Three spinless fermions in a row of four wells, in one dimension

Three spinless fermions (ħ = m = 1) move in the continuum on the whole line, in the potential v(x) = −5 exp(−(x + 4)²/0.5625) − 5 exp(−(x + 1)²/0.5625) − 5 exp(−(x − 2)²/0.5625) − 5.5 exp(−(x − 4)²/0.5625). They have the Rydberg-dressed repulsion w(r) = 0.5/[1 + r⁶]. E is the lowest level, and E′ the second level.

Bounds, including those on v and orbital energies, are rounded outwards (lower ones down, upper ones up). Gaps come from the printed numbers.

Cutting the line at ±8 with Neumann conditions can only lower E, and v ≥ −0.001 outside. With one, two or three particles out there, their repulsion dropped and the rest bounded as below, the energy is at least −6.962 − 0.001 = −6.963, −3.721 − 2 × 0.001 = −3.723 or −3 × 0.001 = −0.003. So a lower bound for |x| < 8 holds on the whole line, up to −6.963.

Inside the cuts, orbitals 1 to 5 have energies of at least −3.72091, −3.24528, −3.22921, −3.21110, −1.04116. Dropping w gives E ≥ −3.72091 − 3.24528 − 3.22921 = −10.19540.

A preliminary trial state gives E ≤ −10.17. Bazley's inequality w ≥ P[P(w + c)⁻¹P]⁻¹P − c holds for any projection P and shift c > 0. If P keeps the orbital products with energy under the cutoff −10.17 + 3c, all others stay at or above −10.17, and a finite matrix gives the bound. Projected singly, the pairs in the orbitals (1,2,3), even or odd under exchange, would trade means for harmonic means:
pair | number | ⟨w⟩ | 1/⟨1/(w + 0.7)⟩ − 0.7
(1,2) odd | 1 | 0.037 − 0.024 ≈ 0.013 | 0.011
(1,3) odd | 1 | 0.064 − 0.040 ≈ 0.024 | 0.018
(2,3) odd | 1 | 0.1040 − 0.1028 ≈ 0.0012 | 0.0011
First order is about −10.19540 + 0.013 + 0.024 + 0.0012 ≈ −10.157. The cutoff −8.07 keeps four states and gives −10.178. The best trial state's main configurations in the first eight orbitals have these uncertified weights.
orbitals | energy | in that matrix's lowest state | in the best trial state
(1,2,3) | −3.72091 − 3.24528 − 3.22921 = −10.19540 | 0.5136 | 0.4532
(1,2,4) | −3.72091 − 3.24528 − 3.21110 = −10.17729 | 0.3835 | 0.4226
(1,3,4) | −3.72091 − 3.22921 − 3.21110 = −10.16122 | 0.1029 | 0.1242
all others | – | under 0.0005 | under 0.0005

Rayleigh–Ritz with walls at ±8 gives upper bounds, and gaps are relative to w's effect, 0.0186.
c | cutoff | Neumann states | lower | upper | gap | time
0.7 | −8.07 | 4 | −10.1777 | −10.1765 | 6.5% | 30 ms
1 | −7.17 | 16 | −10.17718 | −10.17670 | 2.6% | 30 ms
2 | −4.17 | 89 | −10.17690 | −10.17675 | 0.81% | 40 ms
3 | −1.17 | 290 | −10.176818 | −10.176780 | 0.20% | 80 ms
5 | 4.83 | 1000 | −10.1767954 | −10.1767893 | 0.033% | 0.43 s
At the fixed cutoff −1.17, c = 0.15 gives −10.177212, c = 1.5 gives −10.176851, c = 3 gives −10.176818 and c = 3.3 gives only the omitted states' −1.17 − 3 × 3.3 = −11.07. Altogether −10.1767954 ≤ E ≤ −10.1767893.

The same method encloses the other states.
state | bound without w (inside the cuts) | main orbitals and weight | lower | upper | minus E
second level | −10.17729 | (1,2,3), 54% | −10.144468 | −10.144433 | [0.0323213, 0.0323624]
third level | −10.16122 | (1,3,4), 81% | −10.120824 | −10.120788 | [0.0559653, 0.0560074]

Other repulsions give:
w | E | E′ − E
0.05/[1 + r⁶] | [−10.19176, −10.19174] | [0.01687, 0.01690]
0.125/[1 + r⁶] | [−10.18709, −10.18707] | [0.01594, 0.01599]
0.25/[1 + r⁶] | [−10.18177, −10.18173] | [0.01823, 0.01834]
0.75/[1 + r⁶] | [−10.17423, −10.17418] | [0.04918, 0.04978]